Bose–Hubbard model on the triangular tube at filling 1

Each site of the infinite triangular tube (three legs, joined by a triangle of rungs at every step) holds any number of bosons, n = b†b. A site has 2 leg bonds and 2 rung bonds.
H = −Σ_leg K_ij − Σ_rung K_ij + Σ u_i, with K_ij = b_i†b_j + h.c. and u = 10n(n − 1).
Bound e, the lowest energy per site at mean density ⟨n⟩ = 1.

Bounds and percentage ranges are rounded outwards (lower ends down, upper ends up). Gaps and other percentages come from the printed numbers.

Anderson's bound writes H as a sum of overlapping cluster Hamiltonians h, each at least its lowest level. A chemical potential handles the density: replacing u by v = u − 1.2n shifts e by −1.2. Each h conserves N = Σ n, so small N can be diagonalized (levels at or near the minimum are rounded down, to certified floors). For the tail of large N, h is bounded by a sum of one-site floors, since ±K_ij ≤ n_i + n_j.
A leg bond has h = −K₁₂ + ¼(v₁ + v₂). On |1, 1⟩, |2, 0⟩ (symmetrized) it is [−0.6, −2; −2, 4.4]. For N = 0…2 the lowest levels are 0, −1.3, −1.3016. For whole n the floor is 2.5n² − 3.8n ≥ 3n − 4.3 on each end, so h ≥ 3N − 8.6, which is at least 0.4 from N = 3 on.
A rung bond has the same h as a leg bond.
So e ≥ 1.2 − 1.3016 − 1.3016 ≥ −1.404.

For the star of bonds around a site, let h be 0.72u − 6.21n at the centre, plus the mean of 0.14u − 0.99n − K over its 2 leg neighbours, plus the mean of 0.14u − 0.99n − K over its 2 rung neighbours. For N = 0…9 the lowest levels are 0, −6.38, −7.228, −7.929, −8.477, −8.8331, −8.489, −7.877, −7.022, −5.888. For whole n the floor is 7.2n² − 15.41n ≥ 1.8n − 10.01 on the centre, 0.7n² − 1.695n ≥ 1.8n − 4.19 on each of 2 tips and 0.7n² − 1.695n ≥ 1.8n − 4.19 on each of 2 tips, so h ≥ 1.8N − 26.77, which is at least −8.77 from N = 10 on. The stars add up to H with u replaced by u − 8.19n, so e ≥ 8.19 − 8.8331 ≥ −0.644.

Trial states bound e from above. The best Gutzwiller product of one-site states that was found has probabilities P(0), P(1), … ≈ 0.041, 0.919, 0.040, <0.001, … with |⟨b⟩| = 0.47. From its unrounded amplitudes, on-site energy 0.815 and hopping −0.882 give e ≤ −0.067. Products of clusters of 2 sites, holding 1/2 of the leg bonds, give −0.134. A pair gas starts from n = 1 everywhere, with energy 0. Exciting a bond to (|2, 0⟩ + |0, 2⟩)/√2 costs Δ = 20, with matrix element τ = 2 on leg and rung bonds. Let ψ be the square root of a distribution that excites disjoint bonds with weight y² each, y = 0.094. As ψ ≥ 0 and no off-diagonal element of H is positive, other hops can be dropped, and a bond that is excited with probability w adds at most w(Δ − 2τ/y). The monomer–dimer recursion gives w ≥ 0.008326 and 0.008325. With 1 and 1 bonds per site that adds at most −0.375, so e ≤ −0.375. Matrix-product states of bond dimension 2, 4, 8 and 12 give −0.231, −0.400, −0.457 and −0.470.

In the table, a cluster's bonds first have equal weights within a class, each with its share of its ends. Then each u, n and bond gets its own weight. The chemical potential is optimized for every entry. Sectors up to the listed N (lower for a row's smaller clusters) are certified one by one, on symmetric states, which hold the lowest level by Perron–Frobenius. A double star is a bond and every bond that touches it. A star's rim is the bonds among its tips. 'With all neighbours' adds every adjacent site, and all bonds among them. Gaps from the reweighted bounds to −0.470 are relative to T = 1.08, the size of the hopping energy in the matrix-product state.
clusters | sites | N ≤ | states in the largest sector | e ≥ (equal) | e ≥ (reweighted) | gap | seconds
bonds | 2, 2 | 24 | 13 | −1.404 | −1.404 | 86% | 0.1
triangles + leg bonds | 3, 2 | 6 | 7 | −1.186 | −1.186 | 66% | 0.06
4-rings | 4 | 8 | 45 | −0.854 | −0.854 | 36% | 0.03
stars | 5 | 9 | 245 | −0.716 | −0.644 | 16% | 0.2
stars with their rims | 5 | 9 | 245 | −0.746 | −0.644 | 16% | 0.3
sections 2 sites long | 6 | 11 | 392 | −0.686 | −0.686 | 20% | 0.1
double stars | 8, 7 | 17 | 58773 | −0.656 | −0.558 | 8.1% | 31
bonds with all neighbours | 8, 7 | 17 | 88605 | −0.627 | −0.549 | 7.3% | 50
triangles with all neighbours | 9 | 16 | 62634 | −0.575 | −0.526 | 5.2% | 17

Once averaged over the lattice's symmetries, a state has the same ⟨n⟩, ⟨u⟩ and ⟨K⟩ throughout each class, and reweighting exploits that. The optimum of the equally weighted triangles with all neighbours has these uncertified averages:
part | averages | its best share of the class's u or K
α: 3 sites of degree 4 | ⟨n⟩ = 1.00, ⟨u⟩ = 0.757 | 0.81
β: 6 sites of degree 3 | ⟨n⟩ = 1.00, ⟨u⟩ = 0.718 | 0.19
3 rung bonds α–α | ⟨K⟩ = 0.56 | 0.87
6 leg bonds α–β | ⟨K⟩ = 0.68 | 1.00
6 rung bonds β–β | ⟨K⟩ = 0.66 | 0.13
After reweighting, ⟨u⟩ = 0.749 on sites, ⟨K⟩ = 0.64 on rung bonds and ⟨K⟩ = 0.64 on leg bonds. Leaving the weights of n, of u or of the bonds unoptimized gives −0.562, −0.572 or −0.574. With all weights free, also making equivalent sites agree on every P(n) up to n = 4 adds nothing visible. At the reweighted optimum (−0.526) the 9-site cluster has N = 9, and P(n) ≈ 0.037, 0.926, 0.037, <0.001, … on a site of degree 4, against 0.030, 0.940, 0.030, <0.001, … in the matrix-product state. Thus −0.526 ≤ e ≤ −0.470, and the Gutzwiller bound is too high by 37% to 43% of T.

With the hopping scaled by s, using reweighted stars:
s | e ≥ | Gutzwiller e ≤ | its largest |⟨b⟩|
1/4 | −0.029 | 0.000 | 0
1/2 | −0.128 | 0.000 | 0
3/4 | −0.324 | 0.000 | 0
5/4 | −1.094 | −0.413 | 0.67
3/2 | −1.663 | −0.934 | 0.76
2 | −3.053 | −2.254 | 0.85
As e is concave in s, the true hopping energy at s = 1 is at least (−1.663 + 0.47)/0.5 = −2.386 and at most (−0.47 + 0.128)/0.5 = −0.684.